Casimir bounds for Ni₁₄ as an open chain of 14

All 14 sites are Ni²⁺ (s = 1). H = Σ J Sᵢ·Sⱼ over 13 bonds (model values, cm⁻¹):
J = 20 on 2–3, 3–4, 5–6, 6–7, 7–8, 8–9, 9–10, 11–12, 12–13
J = 12 on 1–2, 4–5, 10–11, 13–14
Bound E₀, the lowest of its 4,782,969 energies, by splitting H into solvable pieces.

Bounds are rounded outwards (lower ones down, upper ones up). Gaps, the slack and its shares come from the printed numbers.

If H is a sum of pieces, E₀ is at least the sum of their lowest eigenvalues. S(A) sums the spins on the sites A, so S(A)² = Σ s(s+1) + 2Σ Sᵢ·Sⱼ. Two such spins of sizes a and b, coupled to c (written a ⊗ b → c), have S(A)·S(B) = [c(c+1) − a(a+1) − b(b+1)]/2. Images are under (1 14)(2 13)(3 12)(4 11)(5 10)(6 9)(7 8).

Minimizing each bond, E₀ ≥ −4×12×1×(1 + 1) − 9×20×1×(1 + 1) = −456. That would need S₂·S(1,3) = −2×2 = −4, below its minimum −3.

A star is a site with some of its neighbours. A linear program shares the couplings among stars:
  12 S₂·S(1,3) ≥ −12×1×(2 + 1) = −36; likewise S₁₃·S(12,14)
  8 S₃·S(2,4) ≥ −8×1×(2 + 1) = −24; likewise S₁₂·S(11,13)
  12 S₄·S(3,5) ≥ −12×1×(2 + 1) = −36; likewise S₁₁·S(10,12)
  20 S₆·S(5,7) ≥ −20×1×(2 + 1) = −60; likewise S₉·S(8,10)
  20 S₇·S₈ ≥ −20×1×(1 + 1) = −40
Pairs in several pieces get their full J: 12 + 8 = 20 on 2–3, 3–4 (and pairs equivalent by symmetry). So E₀ ≥ −2×36 − 2×24 − 2×36 − 2×60 − 40 = −352.

Any state's mean energy bounds E₀ from above. A collinear state with 2, 4, 6, 8, 10, 12, 14 down satisfies every bond and gives −9×20 − 4×12 = −228. In a coupled state Sᵢ acts as gᵢS(A) (projection theorem), with g = 1 at first. Joining A to B adds the energy K times the product S(A)·S(B), where K = Σ J gᵢgⱼ over the bonds between them:
  Align S(1,3) to 2: g = 1/2.
  Align S(5,7) to 2: g = 1/2.
  Align S(12,14) to 2: g = 1/2.
  S(12,14) with S₁₃, 2 ⊗ 1 → 1: product (2 − 6 − 2)/2 = −3, K = 20×(1/2) + 12×(1/2) = 16, energy −48; g scales by (6 − 3)/2 = 3/2 and −1/2.
  S(5,7) with S₆, 2 ⊗ 1 → 1: product (2 − 6 − 2)/2 = −3, K = 2×20×(1/2) = 20, energy −60; g scales by (6 − 3)/2 = 3/2 and −1/2.
  S(1,3) with S₂, 2 ⊗ 1 → 1: product (2 − 6 − 2)/2 = −3, K = 12×(1/2) + 20×(1/2) = 16, energy −48; g scales by (6 − 3)/2 = 3/2 and −1/2.
  S₁₀ with S(12,13,14), 1 ⊗ 1 → 2: product (6 − 2 − 2)/2 = 1, K = 0, energy 0; g scales by 1/2 and 1/2.
  S(1,2,3) with S(5,6,7), 1 ⊗ 1 → 2: product (6 − 2 − 2)/2 = 1, K = 0, energy 0; g scales by 1/2 and 1/2.
  S(10,12,13,14) with S₁₁, 2 ⊗ 1 → 1: product (2 − 6 − 2)/2 = −3, K = 12×(1/2) + 20×(3/8) = 13.5, energy −40.5; g scales by (6 − 3)/2 = 3/2 and −1/2.
  S(1,2,3,5,6,7) with S₄, 2 ⊗ 1 → 1: product (2 − 6 − 2)/2 = −3, K = 20×(3/8) + 12×(3/8) = 12, energy −36; g scales by (6 − 3)/2 = 3/2 and −1/2.
  S(1…7) with S₉, 1 ⊗ 1 → 2: product (6 − 2 − 2)/2 = 1, K = 0, energy 0; g scales by 1/2 and 1/2.
  S(1…7,9) with S₈, 2 ⊗ 1 → 1: product (2 − 6 − 2)/2 = −3, K = 20×(9/32) + 20×(1/2) = 15.625, energy −46.875; g scales by (6 − 3)/2 = 3/2 and −1/2.
  S(1…9) with S(10…14), 1 ⊗ 1 → 0: product (0 − 2 − 2)/2 = −2, K = 20×(3/4)×(3/4) = 11.25, energy −22.5.
So E₀ ≤ −2×48 − 60 − 40.5 − 36 − 46.875 − 22.5 = −301.875, with S = 0.

method | certified E₀ | relative gap to −323.15
13 bonds | ≥ −456.00 | 41%
+ 12 stars | ≥ −352.00 | 8.9%
+ mixtures of S(A)², S(B)², S(A)·S(B) on pairs, ≤ 6 connected sites, stars or bicliques (<0.1 s) | ≥ −352.00 | 8.9%
SDP, ⟨O†O⟩ ≥ 0 for O linear in the spins (49 moments, <0.1 s) | ≥ −456.01 | 41%
SDP, O quadratic (2177 moments, 4 s) | ≥ −326.84 | 1.1%
collinear | ≤ −228.00 | 29%
coupled | ≤ −301.87 | 6.6%
matrix-product state (62 multiplets kept, S = 0, 0.7 s) | ≤ −323.15 | 0

Uncertified ⟨Sᵢ·Sⱼ⟩, averaged over images, in the matrix-product state (coupled state in brackets): −1.535 (−1.500) on 1–2, −1.377 (−1.500) on 2–3, −1.493 (−1.125) on 3–4, −1.208 (−1.313) on 4–5, −1.495 (−1.313) on 5–6, −1.353 (−1.500) on 6–7, −1.431 (−0.844) on 7–8. The last split's slack, −323.15 + 352 = 28.85, divides among its pieces by how far their means in that state (from unrounded correlations) exceed their minima:
piece | mean | minimum | share with images
20 S₇·S₈ | −28.6 | −40 | 40%
12 S₄·S(3,5) | −32.4 | −36 | 25%
20 S₆·S(5,7) | −56.95 | −60 | 21%
12 S₂·S(1,3) | −34.95 | −36 | 7%
8 S₃·S(2,4) | −22.96 | −24 | 7%